Freezing one spin at a time: a lower bound for a ring of 9 sites in the attractive Hubbard model

The nine sites have one orbital each, and the nine bonds are 1–2–…–9 and 1–9. The Hamiltonian is H = −t Σ hᵢⱼ + U Σ nᵢ↑nᵢ↓, where hᵢⱼ = Σσ (c†ᵢσ cⱼσ + h.c.) hops along a bond. Here t = 1 and U = −4, so energies are in units of t.

We bound E₀, the lowest energy of this finite lattice model with eight electrons, from below using only 9×9 matrices.

Bounds are rounded outwards (lower ones down, upper ones up), unless marked “about”. Percentages come from the printed numbers.

The one-electron levels are −2, −1.532 (twice), −0.347 (twice), 1 (twice) and 1.879 (twice), so eight free electrons leave an open shell, with two in the two orbitals at −0.347. Minimizing the one-body part and the interaction separately gives about −26.82. From above, the best determinant found gives −19.841 and a Lanczos vector of spin 0 over 15,876 determinants gives E₀ ≤ −21.092, a correlation energy of 1.251.

Every multiplet has a state with four electrons of each spin. Write H = H↑ + H↓, where H↑ has the up spins' one-body terms and half of the interaction. The down electrons don't move in H↑ (a Falicov–Kimball model), so its minimum is found by freezing them on four sites, lowering those by 2, and filling the lowest four levels. H↓ has the same minimum. There are 126 patterns, in 10 symmetry classes, and all were bounded in interval arithmetic in <0.01 s. A bond is cut if just one of its ends holds a frozen electron.

frozen on | equivalent patterns | bonds cut | moving electrons there | energy ≥
{1, 3, 5, 7} | 9 | 8 | 3.20 | −10.8373
{1, 2, 5, 7} | 9 | 6 | 3.10 | −10.5383
{1, 2, 4, 7} | 18 | 6 | 3.14 | −10.4854
{1, 2, 4, 6} | 18 | 6 | 3.09 | −10.4449
{1, 3, 4, 6} | 9 | 6 | 3.22 | −10.3397
{1, 2, 3, 5} | 18 | 4 | 2.70 | −10.2110
{1, 2, 5, 6} | 9 | 4 | 3.02 | −10.1783
{1, 2, 3, 6} | 18 | 4 | 2.85 | −10.1328
{1, 2, 4, 5} | 9 | 4 | 3.00 | −10.0346
{1, 2, 3, 4} | 9 | 2 | 2.72 | −10.0208

With {1, 3, 5, 7} frozen, the filled levels are −3.183, −2.854, −2.667 and −2.133, and the next is −0.614. No pattern cuts more than its eight bonds. Before rounding, the filled levels add up to the table's first energy, so E₀ ≥ 2×(−10.8373) = −21.6746. That closes 90% of the distance from −26.82 to the upper bound and leaves 47% of the correlation energy. A term Σ wᵢ(nᵢ↑ − nᵢ↓) can be moved from one half to the other, but all sites are equivalent and the bound is concave in w, so that gains nothing. For other U and electron numbers N the same steps give:

U | N | a lowest pattern at w = 0 | bonds cut | E₀ ≥ | E₀ ≤ (determinant)
0.5 | 8 | {1, 3, 5, 7} | 8 | −10.128 | −9.989
2 | 8 | {1, 3, 5, 7} | 8 | −8.410 | −7.506
4 | 8 | {1, 3, 4, 6} | 6 | −6.851 | −5.035
8 | 8 | {1, 3, 4, 6} | 6 | −5.292 | −3.110
16 | 8 | {1, 3, 4, 6} | 6 | −4.159 | −2.368
−4 | 2 | {1} | 2 | −5.659 | −5.036
−4 | 4 | {1, 5} | 4 | −11.290 | −10.070
−4 | 6 | {1, 4, 7} | 6 | −16.799 | −15.082
−4 | 10 | {1, 2, 4, 6, 8} | 8 | −25.707 | −23.845
−4 | 12 | {1, 2, 4, 5, 7, 8} | 6 | −28.773 | −27.078
−4 | 14 | {1, 2, 3, 4, 6, 7, 8} | 4 | −31.307 | −30.072